Quantum Max Cut on a graph with 9 vertices and 17 edges

On 9 qubits, hᵢⱼ = (1 − SWAPᵢⱼ)/2 projects on a singlet. Bound the top eigenvalue λ of Σ hᵢⱼ over the 17 edges 1–2, 1–4, 1–9, 2–3, 2–8, 3–4, 3–5, 3–8, 4–5, 5–6, 5–7, 6–7, 6–8, 6–9, 7–8, 7–9, 8–9.

Bounds are rounded outwards (lower ones down, upper ones up). Percentages come from the printed bounds, and the share of λ that the matching achieves is rounded down.

Any state's score bounds λ from below. A maximum cut, {1,3,6,7} | {2,4,5,8,9}, misses 2–8, 4–5, 6–7, 8–9, and scores 13/2 as a product state. Singlets on the matching 1–9, 2–3, 5–7, 6–8 leave 1/4 on the other edges, and score 4 + 13/4 = 7.25.

From above, a star of d edges has Σh ≤ (d+1)/2, so the positive parts of 2⟨h⟩ − 1 form a fractional matching. Its dual, yᵢ + yⱼ ≥ 1 with y = 1/2 on every vertex, gives λ ≤ (17 + 4.5)/2 = 10.75.

Squares of Hermitian operators are nonnegative, and expand by h² = h and {hᵢⱼ, hᵢₖ} = (hᵢⱼ + hᵢₖ − hⱼₖ)/2. Images are under (6 7).
  (2 − (h₁₂ + h₁₄ + h₁₉))² = 4 − 2(h₁₂ + h₁₄ + h₁₉) − 0.5(h₂₄ + h₂₉ + h₄₉), weight 9
  (3 − 2(h₅₆ + h₅₇))² = 9 − 6(h₅₆ + h₅₇) − 2h₆₇, weight 1
  (2 − (h₅₆ + h₆₇ + h₆₈ + h₆₉))² = 4 − 1.5(h₅₆ + h₆₇ + h₆₈ + h₆₉) − 0.5(h₅₇ + h₅₈ + h₅₉ + h₇₈ + h₇₉ + h₈₉), weight 6, 2 images
  (3 − 2(h₂₃ + h₂₈ + h₃₈))² = 9 − 6(h₂₃ + h₂₈ + h₃₈), weight 3
  (3 − 2(h₃₄ + h₃₅ + h₄₅))² = 9 − 6(h₃₄ + h₃₅ + h₄₅), weight 3
  (3 − 2(h₆₈ + h₆₉ + h₈₉))² = 9 − 6(h₆₈ + h₆₉ + h₈₉), weight 1, 2 images
The weighted sum is ≥ 0, with constant 9×4 + 9 + 2×6×4 + 3×9 + 3×9 + 2×9 = 165. Dropping non-edges, each coefficient of −h should reach 18:
  1–2: 9×2 = 18
  1–4: 9×2 = 18
  1–9: 9×2 = 18
  2–3: 3×6 = 18
  2–8: 3×6 = 18
  3–4: 3×6 = 18
  3–5: 3×6 = 18
  3–8: 3×6 = 18
  4–5: 3×6 = 18
  5–6, 5–7: 6 + 6×1.5 + 6×0.5 = 18
  6–7: 2 + 2×6×1.5 = 20
  6–8, 7–8: 6×1.5 + 6×0.5 + 6 = 18
  6–9, 7–9: 6×1.5 + 6×0.5 + 6 = 18
  8–9: 2×6×0.5 + 2×6 = 18
So λ ≤ 165/18 < 9.1667.

Diagonalization certifies 8.50783 ≤ λ ≤ 8.50784. Measured from the lower end, the stars are 26% off and these squares 7.7%. At level k of a hierarchy, a semidefinite program finds the best sum of squares of degree-k polynomials in Paulis or swaps:
  Pauli level 1 (29 moments): λ ≤ 11.4719, 35% off
  swap level 1 (281 moments): λ ≤ 8.8033, 3.5% off
  Pauli level 2 (281 moments, 0.1 s): λ ≤ 8.6587, 1.8% off
  swap level 1 plus products of two edges (937 moments, 1 s): λ ≤ 8.50784, <0.001% off

Uncertified ⟨h⟩ at swap level 1 (in brackets, the top eigenstate), for one edge of each symmetry class: 0.64 (0.68) on 1–2, 0.68 (0.69) on 1–4, 0.60 (0.56) on 1–9, 0.56 (0.57) on 2–3, 0.45 (0.20) on 2–8, 0.62 (0.58) on 3–4, 0.48 (0.57) on 3–5, 0.45 (0.55) on 3–8, 0.37 (0.15) on 4–5, 0.64 (0.67) on 5–6, 0.10 (0.00) on 6–7, 0.59 (0.69) on 6–8, 0.59 (0.57) on 6–9, 0.21 (0.07) on 8–9. The relaxation puts 12.261 on the 36 pairs within {1…9}, where a total spin ≥ 1/2 allows (9 − 1)(9 + 3)/8 = 12. That constraint alone gives 8.7277, closing 26% of the gap.

Total spin 9/2 scores 0. For each lower total spin S, the top eigenvalue, and its bound from swap level 1 with ⟨hS²⟩ = S(S+1)⟨h⟩ imposed:
  S = 7/2, irrep [8,1], dimension 9 − 1 = 8: 3.287; bound 3.301
  S = 5/2, irrep [7,2], dimension 36 − 9 = 27: 5.787; bound 5.960
  S = 3/2, irrep [6,3], dimension 84 − 36 = 48: 7.674; bound 7.810
  S = 1/2, irrep [5,4], dimension 126 − 84 = 42: 8.508; bound 8.715
Only S = 1/2 has a bound reaching λ.

By the printed squares alone, the matching achieves 7.25/9.1667 ≥ 79.0% of λ.